Weighted Anderson clusters for the spin-1 Heisenberg cross-coupled ladder

Each cell n ∈ ℤ has spins aₙ and bₙ of length 1 (ħ = 1), and

H = Σₙ [aₙ·aₙ₊₁ + bₙ·bₙ₊₁ + aₙ·bₙ + 2 (aₙ·bₙ₊₁ + bₙ·aₙ₊₁)].

Bound the ground-state energy per cell, e, by sharing each coupling among its copies in a finite cluster, equally and then optimally.

Gaps come from the printed, rounded bounds.

If the translates of K add up to H, then e is at least K's lowest level. All bounds are verified and rounded outwards. On the consecutive sites a₁, b₁, a₂, b₂ (written a₁…b₂), equal shares give

K = a₁·a₂ + b₁·b₂ + (1/2) (a₁·b₁ + a₂·b₂) + 2 (a₁·b₂ + b₁·a₂).

For total spin 0, with a₁ + b₁ of length 0, 1 or 2, the matrix is [[−2, 4√3/3, 0], [4√3/3, −4, √15/3], [0, √15/3, −8]]. The sectors of K begin at −8.459 for total spin 0 (3 multiplets), −6.791 for 1 (6), −3.675 for 2 (6), 1 for 3 (3) and 7 for 4 (1). The lowest is a root of λ³ + 14λ² + 49λ + 18. So e ≥ −8.459.

On a₁…a₃, equal shares give

K = (1/2) (a₁·a₂ + a₂·a₃ + a₁·b₁ + a₂·b₂) + b₁·b₂ + 2 a₁·b₂ + b₁·a₂ + b₂·a₃.

The lowest sectors of K begin at −6.155 for total spin 0 (6 multiplets), −7.303 for 1 (15), −5.872 for 2 (15) and −3.562 for 3 (10). So e ≥ −7.303.

The lowest multiplet has ⟨a₁·a₂⟩ = −0.91 and ⟨a₂·a₃⟩ = −1.19; ⟨b₁·a₂⟩ = −1.66 and ⟨b₂·a₃⟩ = −1.14. To first order, moving part of a positive coupling to a copy with a higher mean raises the level. Optimizing and rounding gives

K = 0.5 a₁·a₂ + 0.5 a₂·a₃ + b₁·b₂ − 0.25 a₁·b₁ + 1.25 a₂·b₂ + 2 a₁·b₂ + 0.25 b₁·a₂ + 1.75 b₂·a₃.

The lowest sectors of K begin at −5.463 for total spin 0, −7.1042 for 1, −7.015 for 2 and −6.608 for 3. So e ≥ −7.105. This cluster's −7.101 in the table below uses the shares before rounding.

Matrix-product states of bond dimension χ give e ≤ −5.671 (χ = 2), −6.169 (χ = 4), −6.254 (χ = 8), −6.291 (χ = 16), −6.302 (χ = 32) and −6.305 (χ = 48). For 8 of the 11 clusters tried, picked by their results, the table has the lower bound with equal shares, that level's total spin, and the bound with optimized shares. A gap is the distance to −6.305 as a fraction of |e| ≈ 6.305.

cluster | spins | states | equal shares | total spin | gap | optimized | gap | time
a₁…b₂ | 4 | 81 | −8.459 | 0 | 34% | −8.459 | 34% | 0.02 s
a₁…a₃ | 5 | 243 | −7.303 | 1 | 16% | −7.101 | 13% | 0.06 s
a₁…b₃ | 6 | 729 | −6.711 | 2 | 6.4% | −6.675 | 5.9% | 0.06 s
a₁…a₄ | 7 | 2187 | −6.810 | 1 | 8.0% | −6.674 | 5.9% | 0.3 s
a₁…b₄ | 8 | 6561 | −6.829 | 0 | 8.3% | −6.674 | 5.9% | 2 s
b₁…a₅ | 8 | 6561 | −6.956 | 0 | 10% | −6.674 | 5.9% | 3 s
a₁…a₅ | 9 | 19683 | −6.693 | 1 | 6.2% | −6.559 | 4.0% | 4 s
b₁…b₅ | 9 | 19683 | −6.693 | 1 | 6.2% | −6.559 | 4.0% | 4 s

So −6.559 ≤ e ≤ −6.305. The lower bound comes from the row b₁…b₅, whose shares are listed below. Optimized, a₁…b₃ already beats the −6.693 of nine spins with equal shares. On a₁…a₄ optimizing gains 0.136. With the rest kept equal, reweighting aₙ·aₙ₊₁, bₙ·bₙ₊₁ and aₙ·bₙ alone recovers 43% of the unrounded gain; aₙ·bₙ₊₁ and bₙ·aₙ₊₁ alone, 20% (separate gains need not add up).

On b₁…b₅, the rounded shares below, listed from left to right, prove e ≥ −6.559. At the optimum, some state of the lowest level gives all copies of a term one mean. The means are uncertified.

term | copies' means at equal shares | new shares | common mean at the optimum | trial state
aₙ·aₙ₊₁ | −0.93, −0.93, −0.99 | 0.24, 0.4, 0.36 | −1.024 | −0.972
bₙ·bₙ₊₁ | −1.26, −1.07, −0.92, −0.93 | −0.09, 0.2, 0.61, 0.28 | −1.034 | −0.972
aₙ·bₙ | 0.92, 0.89, 0.85, 0.89 | −0.26, 0.08, 0.87, 0.31 | 0.918 | 0.905
aₙ·bₙ₊₁ | −1.43, −1.33, −1.58 | 1.11, 0.49, 0.4 | −1.364 | −1.316
bₙ·aₙ₊₁ | −1.42, −1.39, −1.12, −1.46 | 0.46, 0.24, 1.03, 0.27 | −1.345 | −1.317

Periodic rings have the uncertified energies per cell −6.6736 for 4 cells (below [−6.559, −6.305]) and −5.5502 for 5 (above).

With coupling J on aₙ·bₙ₊₁ and bₙ·aₙ₊₁, the cluster a₁…a₃ has these rounded best shares. The upper bounds use χ ≤ 16.

J | equal-share bound | shares of aₙ·aₙ₊₁ | aₙ·bₙ | bₙ·aₙ₊₁ | e ≥ | e ≤
0.5 | −3.537 | 0.5, 0.5 | 0.5, 0.5 | 0.5, 0 | −3.5 | −2.879
1 | −4.398 | 0.5, 0.5 | 0.75, 0.25 | 0.4, 0.6 | −4.379 | −3.754
3 | −10.440 | 0.5, 0.5 | −0.4, 1.4 | 0.2, 2.8 | −10.019 | −8.952
4 | −13.655 | 0.5, 0.5 | −0.5, 1.5 | 0.25, 3.75 | −12.983 | −11.653